Sobolev-type inequalities for a quadratic-plus-quartic potential on the line

(a) A particle on the line has H = −d²/dx² + V with V = x⁴ + x²/2 (ħ²/2m = 1). E₀ is its lowest energy. Bound E₀ from below by integrals over the classically allowed region.
(b) E₀ is its lowest energy among odd states. The rest is as in (a).

Bounds are rounded outwards (lower ones down, upper ones up), and integrals are rounded up. Gaps and percentages come from the rounded numbers as printed.

(a) The ground state has no node, so work among even states. By symmetry all formulas are written for x > 0.

On the line, a well −v binds with energy at most κ², where κ^(2p − 1) = Cₚ∫vᵖ, C₁ = 1/2, C₂ = 3/16 and C₃ = 5/36 (Keller's sharp form of Sobolev's inequality). V increases, so with μ = V(R) it is at least μ − v, where v = μ − V on |x| < R and 0 elsewhere.

With x = Rs, μ − V = a(1 − s⁴) + b(1 − s²), where a = R⁴ and b = R²/2. With Iₚ = ∫vᵖ over (0, R), E₀ ≥ μ − (2CₚIₚ)^(2/(2p − 1)).

I₁ = R(4a/5 + 2b/3) = 4R⁵/5 + R³/3. At R = 0.9, with each term rounded up, that is at most 0.4724 + 0.243 = 0.7154, so E₀ ≥ 0.9⁴ + (1/2)·0.9² − (0.7154)² > 0.5493.

I₂ = R(32a²/45 + 128ab/105 + 8b²/15) = 32R⁹/45 + 64R⁷/105 + 2R⁵/15. At R = 1.2, with each term rounded up, that is at most 3.67 + 2.185 + 0.332 = 6.187, so E₀ ≥ 1.2⁴ + (1/2)·1.2² − ((3/8)·6.187)^(2/3) > 1.0410.

I₃ = R(128a³/195 + 1984a²b/1155 + 32ab²/21 + 16b³/35) = 128R¹³/195 + 992R¹¹/1155 + 8R⁹/21 + 2R⁷/35. At R = 1.4, with each term rounded up, that is at most 52.11 + 34.79 + 7.88 + 0.61 = 95.39, so E₀ ≥ 1.4⁴ + (1/2)·1.4² − ((5/18)·95.39)^(2/5) > 1.1124.

Upper bound. The mean energy of any trial state is at least E₀. The state ψ = e^(−ax²/2) has ⟨xⁿ⁺²⟩/⟨xⁿ⟩ = (n + 1)/(2a), and kinetic energy a/2. So ⟨H⟩ = a/2 + 3/(4a²) + 1/(4a), which has a minimum near a = 1.56, and a = 3/2 gives E₀ ≤ 3/4 + 1/3 + 1/6 = 5/4 = 1.25.

A more flexible state does better. Take ψ = (1 + x²/2)φ with φ = e^(−9x²/8), so that ψ′/φ = −9x³/8 − 5x/4. Averaging over the normalized φ², ⟨xⁿ⁺²⟩/⟨xⁿ⟩ = 2(n + 1)/9, so ⟨x²⟩ = 2/9, ⟨x⁴⟩ = 4/27, ⟨x⁶⟩ = 40/243 and ⟨x⁸⟩ = 560/2187. Then
  norm = ⟨x⁴/4 + x² + 1⟩ = 1/27 + 2/9 + 1 = 34/27
  kinetic = ⟨81x⁶/64 + 45x⁴/16 + 25x²/16⟩ = 5/24 + 5/12 + 25/72 = 35/36
  potential = ⟨x⁸/4 + 9x⁶/8 + 3x⁴/2 + x²/2⟩ = 140/2187 + 5/27 + 2/9 + 1/9 = 1274/2187
and E₀ ≤ (35/36 + 1274/2187)/(34/27) = 13601/11016 < 1.2347.

So 1.1124 ≤ E₀ ≤ 1.2347, a gap of 9.9% of the zero-point energy. Numerically (uncertified) E₀ ≈ 1.23335. On the same scale the lower bounds 0.5493, 1.0410 and 1.1124 miss it by 55%, 16% and 9.8%, and the upper bounds 1.2500 and 1.2347 by 1.3% and 0.11%.

(b) Writing ψ = xf(|x|) makes f a radial function in 3 dimensions, with ∇²f = f″ + 2f′/x and weight x². Below, x stands for |x|.

In the variable ln x, H ≥ μ says that the well x²(μ − V) binds with κ ≤ 1/2. V increases, so for μ = V(R) it is enough that Cₚ∫x^(2p − 1)(μ − V)ᵖ dx over (0, R) is at most (1/2)^(2p − 1).

With x = Rs, μ − V = a(1 − s⁴) + b(1 − s²), where a = R⁴ and b = R²/2. Let Iₚ = ∫x^(2p − 1)(μ − V)ᵖ over (0, R).

I₁ = R²(a/3 + b/4) = R⁶/3 + R⁴/8. At R = 1.15, with each term rounded up, that is at most 0.7711 + 0.2187 = 0.9898, within the allowed 1, so E₀ ≥ 1.15⁴ + (1/2)·1.15² > 2.41.

I₂ = R⁴(a²/12 + 7ab/60 + b²/24) = R¹²/12 + 7R¹⁰/120 + R⁸/96. At R = 1.14, with each term rounded up, that is at most 0.4015 + 0.2163 + 0.0298 = 0.6476, within the allowed 2/3, so E₀ ≥ 1.14⁴ + (1/2)·1.14² > 2.33.

I₃ = R⁶(8a³/315 + 29a²b/560 + ab²/28 + b³/120) = 8R¹⁸/315 + 29R¹⁶/1120 + R¹⁴/112 + R¹²/960. At R = 1.05, with each term rounded up, that is at most 0.0612 + 0.0566 + 0.0177 + 0.0019 = 0.1374, within the allowed 9/40, so E₀ ≥ 1.05⁴ + (1/2)·1.05² > 1.76.

Upper bound. The state f = e^(−ax²/2) has ⟨xⁿ⁺²⟩/⟨xⁿ⟩ = (n + 3)/(2a), and kinetic energy 3a/2. So ⟨H⟩ = 3a/2 + 15/(4a²) + 3/(4a), which has a minimum near a = 1.81, and a = 7/4 gives E₀ ≤ 21/8 + 60/49 + 3/7 = 1677/392 < 4.28.

So 2.41 ≤ E₀ ≤ 4.28, a gap of 44% of the height above the bottom of the well. Numerically (uncertified) E₀ ≈ 4.237. On the same scale the lower bounds 2.41, 2.33 and 1.76 miss it by 43%, 45% and 58%, and the upper by 1.0%.